Necessary and sufficient conditions for the well e^(−r) (1 − e^(−r))³ to bind

In the continuum in three dimensions, H = −∇² − g v(r) (ħ = 1, mass ½), with v(r) = e^(−r) (1 − e^(−r))³. For angular momenta ℓ = 0, 1, 3, 5, 6, 7 and 8, bound the coupling at which the first bound state appears.

Bounds and their coefficients are rounded outwards (lower bounds down, sufficient couplings up). The table of lower bounds and the errors come from the printed numbers.

With t = ln r and λ = ℓ + ½, a sector binds exactly when some w(t), which stands for √r times the radial function, has ∫(w′² + λ²w²) dt < g∫q w² dt, where q = r²v. Hölder's inequality and the sharp Sobolev inequality on the line then require g^p I(p) ≥ C(2λ)^(2p−1), with I(p) = ∫q^p dt and C = p^p Γ(p)²/((p − 1)^(p−1) Γ(2p)) (Glaser–Martin–Grosse–Thirring). p = 1 is Bargmann's condition.

I(1) = ∫ [r e^(−r) − 3r e^(−2r) + 3r e^(−3r) − r e^(−4r)] dr = 1 − 3/4 + 1/3 − 1/16 = 25/48 ≈ 0.520833, so g ≥ 96λ/25
I(5/4) = ∫ r^(3/2) ((1 − e^(−r))³)^(5/4) e^(−5r/4) dr ≈ 0.369412, so g ≥ 5.7194λ^(6/5)
I(3/2) = ∫ r²((1 − e^(−r))³)^(3/2) e^(−3r/2) dr ≈ 0.267581, so g ≥ 6.1500λ^(4/3)
I(2) = ∫ [r³e^(−2r) − 6r³e^(−3r) + 15r³e^(−4r) − 20r³e^(−5r) + 15r³e^(−6r) − 6r³e^(−7r) + r³e^(−8r)] dr = 3/8 − 4/9 + 45/128 − 24/125 + 5/72 − 36/2401 + 3/2048 ≈ 0.146034, so g ≥ 6.0432λ^(3/2)
I(3) = ∫ [r⁵e^(−3r) − 9r⁵e^(−4r) + 36r⁵e^(−5r) − 84r⁵e^(−6r) + 126r⁵e^(−7r) − 126r⁵e^(−8r) + 84r⁵e^(−9r) − 36r⁵e^(−10r) + 9r⁵e^(−11r) − r⁵e^(−12r)] dr = 40/243 − 135/512 + 864/3125 − 35/162 + 2160/16807 − 945/16384 + 1120/59049 − 27/6250 + 1080/1771561 − 5/124416 ≈ 0.0474242, so g ≥ 5.3347λ^(5/3)
I(4) ≈ 0.0163477, so g ≥ 4.7987λ^(7/4)
I(6) ≈ 0.00211640, so g ≥ 4.1638λ^(11/6)
p → ∞ is Hardy's bound. q peaks at r ≈ 2.62, where dq/dr = −r(r − 2)e^(−r) + 6r(r − 1)e^(−2r) − 3r(3r − 2)e^(−3r) + 2r(2r − 1)e^(−4r) vanishes, and q ≤ 0.39836 gives g ≥ 2.5102λ².

The resulting lower bounds on g are:
ℓ | p = 1 | 5/4 | 3/2 | 2 | 3 | 4 | 6 | ∞
0 | 1.92 | 2.489 | 2.440 | 2.13 | 1.68 | 1.42 | 1.16 | 0.627
1 | 5.76 | 9.30 | 10.55 | 11.102 | 10.48 | 9.75 | 8.75 | 5.64
3 | 13.4 | 25.7 | 32.6 | 39.5 | 43.04 | 42.97 | 41.3 | 30.7
5 | 21.1 | 44.2 | 59.7 | 77.9 | 91.4 | 94.78 | 94.80 | 75.9
6 | 24.9 | 54.0 | 74.6 | 100 | 120.7 | 126.9 | 128.77 | 106
7 | 28.8 | 64.1 | 90.2 | 124 | 153 | 163.1 | 167.40 | 141
8 | 32.6 | 74.5 | 106 | 149 | 188 | 203.0 | 210.58 | 181

Martin's s-wave condition is g² ∫v dr ∫r²v dr ≥ 1. Here ∫v dr = 1 − 3/2 + 1 − 1/4 = 1/4 = 0.25 and ∫r²v dr = 2 − 3/4 + 2/9 − 1/32 = 415/288 ≈ 1.44097, so g ≥ 1.66.

Any trial w gives a sufficient coupling, the left side's integral over the right's. Calogero's has a kink at r = R, and the Sobolev optimizers are smooth.
ℓ = 0: √min(r/R, R/r) with R = 2.5 gives 1/0.35827, or 2.80. √sech(ln(r/2.5)) gives (3π/8)/0.465140, or 2.533.
ℓ = 1: min(r/R, R/r)^(3/2) with R = 2.6 gives 3/0.20787, or 14.5. sech(3 ln(r/2.5)/2) gives 4/0.359581, or 11.1241.
ℓ = 3: min(r/R, R/r)^(7/2) with R = 2.6 gives 7/0.10660, or 65.7. sech²(7 ln(r/2.6)/4) gives (56/5)/0.258443, or 43.34.
ℓ = 5: min(r/R, R/r)^(11/2) with R = 2.6 gives 11/0.070366, or 156.4. sech³(11 ln(r/2.6)/6) gives (704/35)/0.210158, or 95.72.
ℓ = 6: min(r/R, R/r)^(13/2) with R = 2.6 gives 13/0.060007, or 217. sech⁵(13 ln(r/2.6)/10) gives (6656/231)/0.2234165, or 128.970.
ℓ = 7: min(r/R, R/r)^(15/2) with R = 2.6 gives 15/0.052268, or 287. sech⁵(3 ln(r/2.6)/2) gives (2560/77)/0.198475, or 167.512.
ℓ = 8: min(r/R, R/r)^(17/2) with R = 2.6 gives 17/0.046278, or 368. sech⁵(17 ln(r/2.6)/10) gives (8704/231)/0.178179, or 211.48.

A validated node count gives the true thresholds, and relative errors are measured from the middle of its interval. The table has them for the better upper bound and for the best finite p above. Its last columns share out the latter's loss, unless that is negligible, between the two inequalities, in the true state (uncertified).
ℓ | between | upper bound's error | p | its error | Hölder's share | Sobolev's
0 | 2.5028 and 2.5029 | 1.2% | 5/4 | 0.55% | 66% | 34%
1 | 11.11954 and 11.11955 | 0.041% | 2 | 0.16% | 85% | 15%
3 | 43.209 and 43.210 | 0.30% | 3 | 0.39% | 58% | 42%
5 | 95.307 and 95.308 | 0.43% | 6 | 0.53% | 54% | 46%
6 | 128.8792 and 128.8793 | 0.070% | 6 | 0.085% | 58% | 42%
7 | 167.4682 and 167.4683 | 0.026% | 6 | 0.041% | 62% | 38%
8 | 211.075 and 211.076 | 0.19% | 6 | 0.23% | 53% | 47%